Is there a gap in a chain of 4 species with biased exchange?

Each site of an infinite chain has the states |0⟩, |1⟩, |2⟩, |3⟩, and H = Σhᵢ, where hᵢ acts on 2 consecutive sites as P₁ + 2P₂ + 3P₃ + P₄ + 2P₅, with orthogonal projectors on
P₁: |02⟩ − 3|20⟩
P₂: |03⟩ − 3|30⟩
P₃: |12⟩ − 3|21⟩
P₄: |13⟩ − 3|31⟩
P₅: |23⟩ − 3|32⟩
Bound Δ, the infimum of the positive spectrum over all finite defects and domain walls between zero-energy states.

All bounds are rounded outwards (lower ones down, upper ones up). The percentage after “at least” comes from the printed bounds, and is rounded down.

The moves conserve the counts N(1), N(2) and N(3). Up to period 3, the repeating patterns on which no term acts are 0, 1, 2, 3, 01, 001 and 011.

Upper bounds. H maps a finite defect in such patterns only to other shapes and positions of it, and any positive level among these is at least Δ (z is the Bloch phase per step, tried at ±1). A search of hundreds of defects for low levels gave these examples:
- …111 2 111… only hops, in steps of 1. On it 10H = 30 − 9z − 9z⁻¹. At z = 1 this is 6/5.
- …000 3 000… only hops, in steps of 1. On it 5H = 10 − 3z − 3z⁻¹. At z = 1 this is 4/5.
- …000 2 000… only hops, in steps of 1. On it 10H = 10 − 3z − 3z⁻¹. At z = 1 this is 2/5.

On 3 sites, h₁+h₂ splits the strings on which it acts into connected classes. Those with the lowest nonzero levels are:
002 020 200 (and 3 more with this spectrum): [[1,−3,0], [−3,10,−3], [0,−3,9]]/10, eigenvalues 0, 7/10, 13/10
003 030 300 (and 3 more with this spectrum): [[1,−3,0], [−3,10,−3], [0,−3,9]]/5, eigenvalues 0, 7/5, 13/5
012 021 201 (and 1 more with this spectrum): [[3,−9,0], [−9,28,−3], [0,−3,9]]/10, characteristic polynomial x(100x² − 400x + 273), eigenvalues 0, (20 − √127)/10, (20 + √127)/10
013 031 301 (and 1 more with this spectrum): [[1,−3,0], [−3,11,−6], [0,−6,18]]/10, characteristic polynomial x(50x² − 150x + 91), eigenvalues 0, (15 − √43)/10, (15 + √43)/10
023 032 203 230 302 320: [[3,−6,−3,0,0,0], [−6,20,0,0,−6,0], [−3,0,11,−6,0,0], [0,0,−6,20,0,−6], [0,−6,0,0,19,−3], [0,0,0,−6,−3,27]]/10, characteristic polynomial x(5x − 7)(x − 2)(5x − 13)(25x² − 100x + 66), eigenvalues 0, (10 − √34)/5, 7/5, 2, 13/5, …
123 132 213 231 312 321: [[5,−6,−9,0,0,0], [−6,19,0,0,−3,0], [−9,0,28,−3,0,0], [0,0,−3,11,0,−6], [0,−3,0,0,12,−9], [0,0,0,−6,−9,45]]/10, eigenvalues 0, 0.820, 1.06, 2.12, 3.18, …

Lower bounds. Let εₘ be the least nonzero level of m consecutive terms with open ends. Terms more than 1 apart commute, so their products are ≥ 0, and ‖h‖ ≤ 3. Squaring the block and adding its translates, as Knabe did, then gives Δ ≥ (mεₘ − 3)/(m − 1), which no length below makes positive. Gosset and Mozgunov's weights j(m + 1 − j) on the terms give (35/32)(ε₅ − 3/7) at m = 5. A semidefinite program also finds a γ for which H² − γH splits into positive m-term pieces and positive distant products, so Δ ≥ γ.
m | largest matrix | εₘ ≥ | in the class of | Gosset–Mozgunov | unknowns in the program | γ | seconds
2 | 6 | 7/10 | 002 | none | 5 | 0.399999 | 0.07
3 | 12 | 0.5757 | 0002 | none | – | not run | 0.04
4 | 30 | 0.5145 | 00002 | none | – | not run | 0.1
5 | 90 | 0.4803 | 000002 | 0.0565 | – | not run | 0.4

A short certificate, checked exactly, is M = {h₁,h₂} + ΣᵢΣ_P aᵢ(P) g(P) Pᵢ ≥ 0, where h = Σg(P) P:
projector | g | a₁, a₂ | g − Σa
P₁, P₄ | 1 | 3/10, 3/10 | 2/5
P₂ | 2 | 2/3, 14/15 | 2/5
P₃ | 3 | 3/2, 11/10 | 2/5
P₅ | 2 | 1/2, 11/10 | 2/5
The anticommutators have total weight 1 at distance 1, as in H², and farther terms commute and have products ≥ 0. So the translates of M add up to at most H² − (2/5)H, and Δ ≥ 2/5. On the tightest classes of connected states on which a term acts, M is
002 020 200 (and 3 more with this spectrum): [[3,−12,9], [−12,48,−36], [9,−36,27]]/100, eigenvalues 0 (×2), 39/50
012 021 201: [[33,−108,27], [−108,354,−90], [27,−90,27]]/100, characteristic polynomial x(5000x² − 20700x + 819), eigenvalues 0, 0.0400, 4.10
013 031 301: [[9,−45,54], [−45,229,−282], [54,−282,360]]/300, characteristic polynomial x(7500x² − 14950x + 273), eigenvalues 0, 0.0184, 1.97
023 032 203 230 302 320: [[87,−252,−63,54,108,0], [−252,850,54,0,−462,54], [−63,54,245,−366,0,108], [54,0,−366,750,54,−576], [108,−462,0,54,477,−351], [0,54,108,−576,−351,1323]]/300, eigenvalues 0, 0.0671, 0.323, 2.03, 3.86, …
102 120 210: [[3,−18,27], [−18,126,−216], [27,−216,405]]/100, characteristic polynomial x(5000x² − 26700x + 2457), eigenvalues 0, 0.0937, 5.25
103 130 310: [[56,−186,54], [−186,621,−189], [54,−189,81]]/300, characteristic polynomial x(1500x² − 3790x + 273), eigenvalues 0, 0.0742, 2.45
123 132 213 231 312 321: [[79,−90,−162,27,18,0], [−90,237,54,0,−72,27], [−162,54,462,−96,0,18], [27,0,−96,73,54,−246], [18,−72,0,54,114,−342], [0,27,18,−246,−342,1359]]/100, eigenvalues 0, 0.0598, 0.104, 2.56, 5.57, …

The certificate meets the last defect's level, so Δ = 2/5 exactly. The level ε₅ exceeds Δ by at least 20%.